Two unequal rooms joined by two doors

The hard box 0 < x < 11, 0 < y < 4 has a thin hard wall at x = 7, open for 0 < y < 1 and 2 < y < 3. Bound the lowest levels of the continuum −∇².

Bounds, including those on the lowest level's shift, are rounded outwards (lower ones down, upper ones up). Gaps, percentages and the shift come from the printed numbers.

Without the wall, the first levels are 137π²/1936 = 0.6984 and 185π²/1936 = 0.9431. With the doors shut, the first is 65π²/784 = 0.8182708. At energy E, the mode sin qy with q = mπ/4 has κ = √(q² − E), and with unit value at the wall and zero at both ends, its slope drops there by D = κ(coth 7κ + coth 4κ).

Weinstein's method lowers the levels by relaxing ψ = 0 on the wall to the single condition ∫gψ dy = 0. Take g = 7 on (1, 1.25), 6 on (1.25, 1.75), 12 on (1.75, 2), 10 on (3, 3.25) and 2 on (3.25, 4), so that G = ∫g sin qy dy = [7 cos(q) − cos(5q/4) + 6 cos(7q/4) − 12 cos(2q) + 10 cos(3q) − 8 cos(13q/4) − 2 cos(4q)]/q. At E = 0.81:

m | κ | D | G | G²/D ≤
1 | 0.439488i | −6.817 | 9.098 | −12.14
2 | 1.2874 | 2.575 | 1.132 | 0.50
3 | 2.1775 | 4.355 | 0.088 | 0.01
4 | 3.010 | 6.020 | −6.491 | 7.00
5 | 3.8225 | 7.645 | 0.272 | 0.01
6 | 4.6256 | 9.251 | 3.007 | 0.98
7 | 5.424 | 10.85 | −2.052 | 0.39
8 | 6.218 | 12.44 | 0.477 | 0.02
9 | 7.011 | 14.02 | 1.562 | 0.18
10 | 7.802 | 15.60 | 0.742 | 0.04

The later terms add at most 1.72, for a total of at most −1.29. A negative total means that the constraint removes the one level below E, so λ₁ ≥ 0.81. From above, let ψ solve −∇²ψ = Eψ in each room. Across the doors it is piecewise linear, with 0 at the ends and 1 at 0.5 and 3 at 2.5. Its transform is F = [4 sin(q/2) − 2 sin(q) − 6 sin(2q) + 12 sin(5q/2) − 6 sin(3q)]/q². At E = 0.814:

m | κ | D | F | F²D ≤
1 | 0.4440155i | −13.348 | 1.5570 | −32.35
2 | 1.286 | 2.572 | −0.671 | 1.16
3 | 2.1766 | 4.353 | −0.100 | 0.05
4 | 3.0093 | 6.019 | 1.621 | 15.82
5 | 3.822 | 7.644 | −0.080 | 0.05
6 | 4.625 | 9.250 | −0.4349 | 1.75
7 | 5.423 | 10.85 | 0.803 | 7.00
9 | 7.011 | 14.02 | −0.4858 | 3.31
10 | 7.802 | 15.60 | 0.157 | 0.39
11 | 8.592 | 17.18 | 0.017 | 0.01

The modes that the table skips have F = 0. The later terms add at most 1.45, for a total of at most −1.36. This has the sign of ∫|∇ψ|² − Eψ², so λ₁ ≤ 0.814. With several functions of each kind the sums become matrices, whose negative eigenvalues count the levels. The first row below starts afresh, with a constant g on each piece of wall and a single hat function in each door, and later rows subdivide these, most finely near the wall's tips.

functions g, ψ | λ₁ | λ₂ | λ₃ | λ₄ | λ₁'s gap/shift | time
2, 2 | 0.8086 to 0.8139 | 1.178 to 1.209 | 1.393 to 1.407 | 2.312 to 2.383 | 81% | 0.1 s
7, 5 | 0.8109 to 0.8127 | 1.192 to 1.203 | 1.399 to 1.404 | 2.349 to 2.371 | 28% | 0.2 s
14, 12 | 0.81153 to 0.81198 | 1.195 to 1.199 | 1.400 to 1.402 | 2.356 to 2.362 | 6.9% | 0.2 s
31, 29 | 0.811730 to 0.811765 | 1.196 to 1.197 | 1.401 to 1.402 | 2.359 to 2.360 | 0.54% | 0.4 s

The shift of λ₁ from the shut room is 0.006505 to 0.006541, and the table divides by the first. That is 5.4% of what removing the wall would give, with 50% of it open.